Two-sided bounds on the ionization energies of SeO₂

SeO₂ lies in the yz plane, with z pointing from Se along the bisector of its two equal bonds. It has Se–O = 1.61 Å and ∠OSeO = 115°. Ĥ is the Coulomb Hamiltonian of 14 electrons (36 more are frozen) in 10 orbitals: 10a₁² 6b₂² 11a₁² 4b₁² 7b₂² 12a₁² 2a₂² of Hartree–Fock (RHF) in cc-pVDZ, and the 3 virtual combinations closest to the STO-3G space. Its rounded integrals define a finite-basis problem, not the continuum one. Energies are in eV, with totals counted from E(RHF) = −2549.409 Eh. The Fock levels are 10a₁ −23.35 (51% on Se), 6b₂ −17.14 (78% on O), 11a₁ −16.97 (62% on O), 4b₁ −16.04 (54% on O), 7b₂ −13.60 (100% on O), 12a₁ −12.70 (73% on O), 2a₂ −12.64 (100% on O), 5b₁ 0.79 (54% on Se), 13a₁ 9.05 (53% on Se) and 8b₂ 10.13 (62% on Se). Percentages are uncertified weights of orbitals on sets of like atoms and, below, of vectors in excitations i → a of the RHF determinant (only the largest are listed).

ψ is the lowest of 1294 ¹A₁ states (in C₂v). Bound the vertical ionization energies I₁ ≤ I₂ ≤ …, counted within each symmetry, to ²A₂, ²A₁ and ²B₂ states of SeO₂⁺ in the same orbitals, with trial spaces of up to n + 1 holes and n particles (1h, 2h1p, …) and sharp floors under higher levels. Bounds are rounded outwards. Widths are taken from the printed bounds; other table entries, intermediate steps and diagnostics use unrounded values.

As exceptions, the intervals for I + ε and comparisons between bounds come from the printed numbers. In the tables, the Ritz value θ₁ is an upper bound, and so is rounded up.

A converged Temple bound fixes ψ's energy at −3.5225. Counted from there, Ritz values θ_j are upper bounds on I_j. Let W be the Gram matrix of their residuals, with W₁₁ = σ₁². Let β_m be level m + 1, rounded down after an untimed diagonalization and proved by a Cholesky factorization, so that I_(m+1) ≥ β_m. If θ_m < β_m, the eigenvalues of the m×m matrix θ_j δ_jk − W_jk/√((β_m − θ_j)(β_m − θ_k)) are lower bounds on I₁ to I_m (Lehmann; Temple for m = 1).

²A₂ has 3432 states, beginning with 83% 2a₂ hole, 72% 7b₂ 12a₁ → 5b₁, 73% 7b₂ 12a₁ → 5b₁ and 72% 11a₁ 7b₂ → 5b₁, and β₁ = 15.39, β₂ = 16.33 and β₃ = 18.49. The bare 2a₂ hole has θ = 12.641 + 3.523, and 38% of its variance is from 2h1p terms; its largest part is 15% 4b₁ 2a₂ → 5b₁. At 5h4p, θ₁ = 11.643, θ₂ = 15.404, W₁₁ = 0.8173, W₂₂ = 0.9265 and |W₁₂| = 0.002190. Temple gives I₁ ≥ 11.643 − 0.8173/(15.39 − 11.643) ≈ 11.42. For m = 2 the diagonal is 11.643 − 0.8173/4.687 = 11.47 and 15.404 − 0.9265/0.926 = 14.40, and the coupling 0.002190/√(4.687×0.926) = 0.00105, so I₁ ≥ 11.46 and I₂ ≥ 14.40.
space | size | ms | θ₁ | σ₁ | I₁ ≥ (m = 1) | I₁ ≥ (m = 2) | I₁ ≥ (m = 3) | I₂ without β₁
1h | 1 | 17 | 16.17 | 12.0 | – | – | – | –
2h1p | 35 | 45 | 13.94 | 9.05 | −42.20 | – | – | ≤ 18.91
3h2p | 310 | 66 | 12.01 | 4.50 | 6.01 | −6141 | −12.06 | [7.31, 16.33]
4h3p | 1178 | 400 | 11.74 | 2.49 | 10.03 | 1.19 | 10.81 | [11.64, 15.59]
5h4p | 2442 | 4100 | 11.65 | 0.904 | 11.42 | 11.46 | 11.52 | [15.10, 15.41]
6h5p | 3242 | 8200 | 11.6342 | 0.225 | 11.6206 | 11.6233 | 11.6267 | [15.353, 15.392]
At 4h3p, m = 3 is 1.8 times as tight as Temple. At 3h2p, m = 2 is 1000 times looser than Temple.

²A₁ has 3498 states, beginning with 80% 12a₁ hole, 67% 11a₁ hole, 55% 7b₂ 2a₂ → 5b₁ and 36% 4b₁ 12a₁ → 5b₁, and β₁ = 14.51, β₂ = 15.90 and β₃ = 17.98. The bare 12a₁ hole has θ = 12.701 + 3.523, and 38% of its variance is from 2h1p terms; its largest part is 9.5% 6b₂ 2a₂ → 5b₁. At 3h2p, Temple gives I₁ ≥ 11.703 − 4.838²/(14.51 − 11.703) ≈ 3.36.
space | size | ms | θ₁ | σ₁ | I₁ ≥ (m = 1) | I₁ ≥ (m = 2) | I₁ ≥ (m = 3) | I₂ without β₁
1h | 3 | 34 | 16.23 | 12.8 | – | – | – | ≤ 20.50
2h1p | 42 | 36 | 13.84 | 9.56 | −122 | – | – | ≤ 17.61
3h2p | 325 | 38 | 11.71 | 4.84 | 3.36 | −9.64 | −7.74 | [7.37, 15.00]
4h3p | 1202 | 250 | 11.38 | 2.73 | 8.99 | 7.23 | 10.23 | [11.78, 14.68]
5h4p | 2482 | 3200 | 11.27 | 1.01 | 10.95 | 11.04 | 11.11 | [14.19, 14.53]
6h5p | 3296 | 7200 | 11.2578 | 0.246 | 11.2391 | 11.2446 | 11.2487 | [14.495, 14.514]
At 4h3p, m = 3 is 2.1 times as tight as Temple. At 3h2p, m = 2 is 2.6 times looser than Temple.

²B₂ has 3488 states, beginning with 79% 7b₂ hole, 60% 6b₂ hole, 61% 12a₁ 2a₂ → 5b₁ and 37% 4b₁ 7b₂ → 5b₁, and β₁ = 14.87, β₂ = 15.73 and β₃ = 17.46. The bare 7b₂ hole has θ = 13.597 + 3.523, and 44% of its variance is from 2h1p terms; its largest part is 12% 11a₁ 2a₂ → 5b₁. At 3h2p, Temple gives I₁ ≥ 12.056 − 4.983²/(14.87 − 12.056) ≈ 3.23.
space | size | ms | θ₁ | σ₁ | I₁ ≥ (m = 1) | I₁ ≥ (m = 2) | I₁ ≥ (m = 3) | I₂ without β₁
1h | 2 | 27 | 17.12 | 13.7 | – | – | – | ≤ 20.67
2h1p | 41 | 32 | 14.04 | 9.31 | −89.30 | – | – | ≤ 17.49
3h2p | 321 | 50 | 12.06 | 4.98 | 3.23 | −44.50 | −15.84 | [5.29, 15.37]
4h3p | 1198 | 360 | 11.70 | 2.76 | 9.30 | 4.07 | 10.33 | [11.19, 15.01]
5h4p | 2472 | 3300 | 11.59 | 1.02 | 11.27 | 11.33 | 11.40 | [14.54, 14.89]
6h5p | 3286 | 7800 | 11.576 | 0.259 | 11.554 | 11.558 | 11.563 | [14.854, 14.872]
At 4h3p, m = 3 is 1.8 times as tight as Temple. At 3h2p, m = 2 is 6.4 times looser than Temple.

The best bounds, including those from β, compare with Koopmans' theorem (ε is the Fock level, as rounded) as follows, for the distinct tabulated levels enclosed to within 2 eV:
state | largest part | I | width/I | Koopmans' −ε | I + ε
1 ²A₁ | 80% 12a₁ hole | [11.2487, 11.2578] | 0.081% | 12.70 | [−1.4513, −1.4422]
1 ²B₂ | 79% 7b₂ hole | [11.563, 11.576] | 0.11% | 13.60 | [−2.037, −2.024]
1 ²A₂ | 83% 2a₂ hole | [11.6267, 11.6342] | 0.064% | 12.64 | [−1.0133, −1.0058]
2 ²A₁ | 67% 11a₁ hole | [14.51, 14.514] | 0.028% | 16.97 | [−2.460, −2.456]
2 ²B₂ | 60% 6b₂ hole | [14.87, 14.872] | 0.013% | 17.14 | [−2.270, −2.268]
2 ²A₂ | 72% 7b₂ 12a₁ → 5b₁ | [15.39, 15.392] | 0.013% | – | –

So 1 ²A₁ lies at least 0.3689 eV below 1 ²A₂, against Koopmans' order.